The one-dimensional soft-Coulomb model of [He–Be–H]³⁺

Four electrons on a continuous line repel by w(r) = 1/√(r² + 1), in atomic units. Fixed nuclei of charges 2, 4 and 1 at x = −3, 0 and 3 attract each with v(x) = −2/√((x + 3)² + 1) − 4/√(x² + 1) − 1/√((x − 3)² + 1). E is the lowest singlet, and E′ the lowest triplet. Nuclear repulsion is not included.

Bounds, including those on v and orbital energies, are rounded outwards (lower ones down, upper ones up). Gaps come from the printed numbers.

Cutting the line at ±10 with Neumann conditions can only lower E, and v ≥ −0.758 outside. With one, two, three or four electrons out there, their repulsion dropped and the rest bounded as below, the energy is at least −9.921 − 0.758 = −10.679, −7.618 − 2 × 0.758 = −9.134, −4.201 − 3 × 0.758 = −6.475 or −4 × 0.758 = −3.032. So a lower bound for |x| < 10 holds on the whole line, up to −10.679.

At the nuclei, v(−3) = −2 − 4/√10 − 1/√37 = −3.429, v(0) = −2/√10 − 4 − 1/√10 = −4.949 and v(3) = −2/√37 − 4/√10 − 1 = −2.594. Inside the cuts, orbitals 1 to 4 have energies of at least −4.201, −3.228, −2.791, −2.320. Dropping w gives E ≥ −2 × 4.201 − 2 × 3.228 = −14.858.

A preliminary trial state gives E ≤ −11.62. Bazley's inequality w ≥ P[P(w + c)⁻¹P]⁻¹P − c holds for any projection P and shift c > 0. If P keeps the orbital products with energy under the cutoff −11.62 + 6c, all others stay at or above −11.62, and a finite matrix gives the bound. Projected singly, the pairs in the orbitals (1,1,2,2), even or odd under exchange, would trade means for harmonic means:
pair | number | ⟨w⟩ | 1/⟨1/(w + 0.1)⟩ − 0.1
(1,1) even | 1 | 0.802 | 0.758
(1,2) odd | 3 | 0.563 − 0.069 ≈ 0.494 | 0.449
(1,2) even | 1 | 0.563 + 0.069 ≈ 0.632 | 0.549
(2,2) even | 1 | 0.599 | 0.493
First order is about −14.858 + 0.802 + 3 × 0.494 + 0.632 + 0.599 ≈ −11.343. The cutoff −11.02 keeps 82 singlets and gives −11.640. The best trial state's main configurations in the first eight orbitals have these uncertified weights.
orbitals | energy | in that matrix's lowest state | in the best trial state
(1,1,2,2) | −2 × 4.201 − 2 × 3.228 = −14.858 | 0.7162 | 0.7123
(1,1,2,4) | −2 × 4.201 − 3.228 − 2.320 = −13.950 | 0.1547 | 0.1559
(1,1,2,3) | −2 × 4.201 − 3.228 − 2.791 = −14.421 | 0.0616 | 0.0620
(1,2,2,3) | −4.201 − 2 × 3.228 − 2.791 = −13.448 | 0.0251 | 0.0260
(1,1,3,3) | −2 × 4.201 − 2 × 2.791 = −13.984 | 0.0218 | 0.0217
(1,1,3,4) | −2 × 4.201 − 2.791 − 2.320 = −13.513 | 0.0051 | 0.0052
(1,1,4,4) | −2 × 4.201 − 2 × 2.320 = −13.042 | 0.0029 | 0.0030
all others | – | 0.0126 | 0.0139

Rayleigh–Ritz with walls at ±10 gives upper bounds, and gaps are relative to w's effect, 3.23.
c | cutoff | Neumann states | lower | upper | gap | time
0.1 | −11.02 | 82 | −11.640 | −11.625 | 0.46% | 0.13 s
0.3 | −9.82 | 216 | −11.6319 | −11.6267 | 0.16% | 0.21 s
0.7 | −7.42 | 1005 | −11.6284 | −11.6272 | 0.037% | 1.2 s
So −11.6284 ≤ E ≤ −11.6272. Removing electrons in turn (the least spin is lowest, by Lieb–Mattis) leaves [He–Be–H]⁴⁺ in [−9.91952, −9.91925], costing 1.70768 to 1.70915, then [He–Be–H]⁵⁺ in [−7.61776, −7.61774], costing 2.30149 to 2.30178, then [He–Be–H]⁶⁺ in [−4.20084, −4.20083], costing 3.41690 to 3.41693.

The same method encloses the other state.
state | bound without w (inside the cuts) | main orbitals and weight | lower | upper | minus E
lowest triplet | −14.421 | (1,1,2,3), 72% | −11.4617 | −11.4606 | [0.1655, 0.1678]

Moving the three nuclei gives:
spacings | nuclear repulsion | that plus E | E′ − E
2, 2 | 12w(2) + 2w(4) = 5.8516 | [−7.1933, −7.1920] | [0.3711, 0.3754]
2.5, 2.5 | 12w(2.5) + 2w(5) = 4.8489 | [−7.4177, −7.4153] | [0.2494, 0.2542]
3, 3 | 12w(3) + 2w(6) = 4.12353 | [−7.5049, −7.5036] | [0.1655, 0.1678]
3.5, 3.5 | 12w(3.5) + 2w(7) = 3.5795 | [−7.5420, −7.5397] | [0.1076, 0.1154]
4.5, 4.5 | 12w(4.5) + 2w(9) = 2.8240 | [−7.5728, −7.5673] | [0.0528, 0.0642]
The total falls at each step outwards.